Barta's bound for the XXZ model on a 15-site fragment of the simple cubic lattice

For 15 spins 1/2, H = Σ (SᵢˣSⱼˣ + SᵢʸSⱼʸ + 2 SᵢᶻSⱼᶻ) over 22 bonds: 1–2, 1–5, 2–3, 2–4, 2–8, 3–9, 4–11, 5–6, 5–8, 5–12, 6–9, 7–8, 7–10, 7–13, 8–9, 8–11, 8–14, 10–11, 11–15, 12–14, 13–14, 14–15. Bound the lowest energy E with total Sᶻ = 3/2, and the step from E to the lowest energy with Sᶻ = 5/2.

Bounds are rounded outwards (lower ones down, upper ones up) unless marked “about”, and the stars' minima are rounded down. Errors and the step's range come from the printed bounds.

Rotating the sublattice {2,5,7,9,11,14} by π about z (Marshall) makes every exchange element −1/2, so E ≥ min Hψ/ψ for any ψ > 0 on the 5005 configurations with 6 spins down. If a counts antiparallel bonds, ψ = 1 has Hψ/ψ = 11 − 1.5a. As a is at most 22 and averages 22×2×6×9/(15×14) = 396/35, −22 ≤ E ≤ −5.971.

Take ψ = tᵃ with t = 1.37. Exchanging an antiparallel bond's spins adds −½t^(the change in a) to the diagonal energy. The worst configuration at each a:
a | configurations | down spins of the worst | Hψ/ψ
22 | 1 | {2,5,7,9,11,14} | −11 − ½(4t⁻³ + 12t⁻⁴ + 2t⁻⁷ + 4t⁻⁸) ≥ −13.753
19 | 4 | {2,3,5,7,11,14} | −8 − ½(t³ + 3t⁻² + 2t⁻³ + 9t⁻⁴ + t⁻⁵ + 3t⁻⁶) ≥ −12.082
18 | 12 | {2,5,7,9,11,12} | −7 − ½(t⁴ + t⁻¹ + 3t⁻² + 3t⁻³ + 6t⁻⁴ + 2t⁻⁵ + 2t⁻⁶) ≥ −11.719
17 | 26 | {1,3,6,7,11,14} | −6 − ½(4 + 3t⁻¹ + 4t⁻² + 2t⁻³ + 4t⁻⁴) ≥ −11.118
16 | 122 | {2,6,8,11,12,13} | −5 − ½(4 + 4t⁻¹ + 8t⁻²) ≥ −10.592
15 | 166 | {2,5,7,8,11,14} | −4 − ½(t⁷ + 2 + 2t⁻¹ + 10t⁻²) ≥ −12.924
14 | 383 | {2,5,7,8,9,11} | −3 − ½(t⁸ + t + 2 + 3t⁻¹ + 7t⁻²) ≥ −13.850
13 | 682 | {2,5,6,7,8,11} | −2 − ½(t⁶ + t³ + t² + 2t + 3 + t⁻¹ + 4t⁻²) ≥ −11.831
12 | 860 | {1,5,7,8,9,11} | −1 − ½(t⁶ + t⁴ + 2t² + 2t + 3 + 2t⁻¹ + t⁻²) ≥ −11.811
11 | 982 | {1,2,5,7,8,11} | −½(t⁶ + t⁵ + 3t² + t + 2 + t⁻¹ + 2t⁻²) ≥ −11.118
10 | 762 | {5…9,11} | 1 − ½(2t⁶ + t³ + 2t² + t + 2 + t⁻¹ + t⁻²) ≥ −11.091
9 | 590 | {1,3,6,7,10,13} | 2 − ½(t⁷ + 2t⁴ + 4 + 2t⁻¹) ≥ −8.782
8 | 274 | {1,4,5,6,10,12} | 3 − ½(t⁸ + t⁴ + t³ + t² + t + 3) ≥ −9.376
7 | 118 | {1,5,6,7,10,12} | 4 − ½(t⁶ + 3t⁴ + 2t³ + t) ≥ −7.847
6 | 17 | {3,6,7,9,10,13} | 5 − ½(2t⁵ + 4t⁴) ≥ −6.872
5 | 6 | {1,2,3,4,6,9} | 6 − ½(t⁶ + t⁵ + t⁴ + 2t²) ≥ −3.358
So E ≥ −13.850. Raising t worsens the row a = 14, and lowering it a = 22. Numerically, those values of a hold 2.1% and 73% of the true state's weight.

For comparison, a star of d bonds with Sᶻ = m has its lowest level at −Δ/4 − ½√((d+1)²/4 + (Δ² − 1)m²) if |m| ≤ (d − 1)/2, where Δ = 2 is the zz coupling. Its polarized states, at Δd/4, lie higher. H is the sum of the stars of 3 and 4 bonds around {2,5,7,9,11,14}, with the minima −0.5 − ½√(2² + 3×1²) and −0.5 − ½√(2.5² + 3×1.5²), so E ≥ −2×1.823 − 4×2.303 = −12.858.

The eigenvector certifies −12.25985 ≤ E ≤ −12.25984. Barta's and Rayleigh's bounds, each optimized, with parameters counted after symmetry and errors relative to that upper end:
  tᵃ (1 parameter): −13.772 (12%) and −11.733 (4.3%)
  a factor per bond and site (11 parameters, 0.1 s): −12.411 (1.2%) and −12.045 (1.8%)
  + pairs at distance 2 (23 parameters, 0.2 s): −12.335 (0.61%) and −12.193 (0.55%)
  + all pairs (33 parameters, 0.1 s): −12.332 (0.59%) and −12.206 (0.44%)
Rayleigh's best t is about 1.991, and at its unrounded value Barta's bound is about −137.4.

With 5 spins down, such functions give [−9.764, −9.345]. So by them alone the step lies between −9.764 + 12.206 = 2.442 and −9.345 + 12.332 = 2.987. That sector's eigenvector certifies [−9.40809, −9.40808], and the two eigenvectors narrow the difference to [2.85175, 2.85177].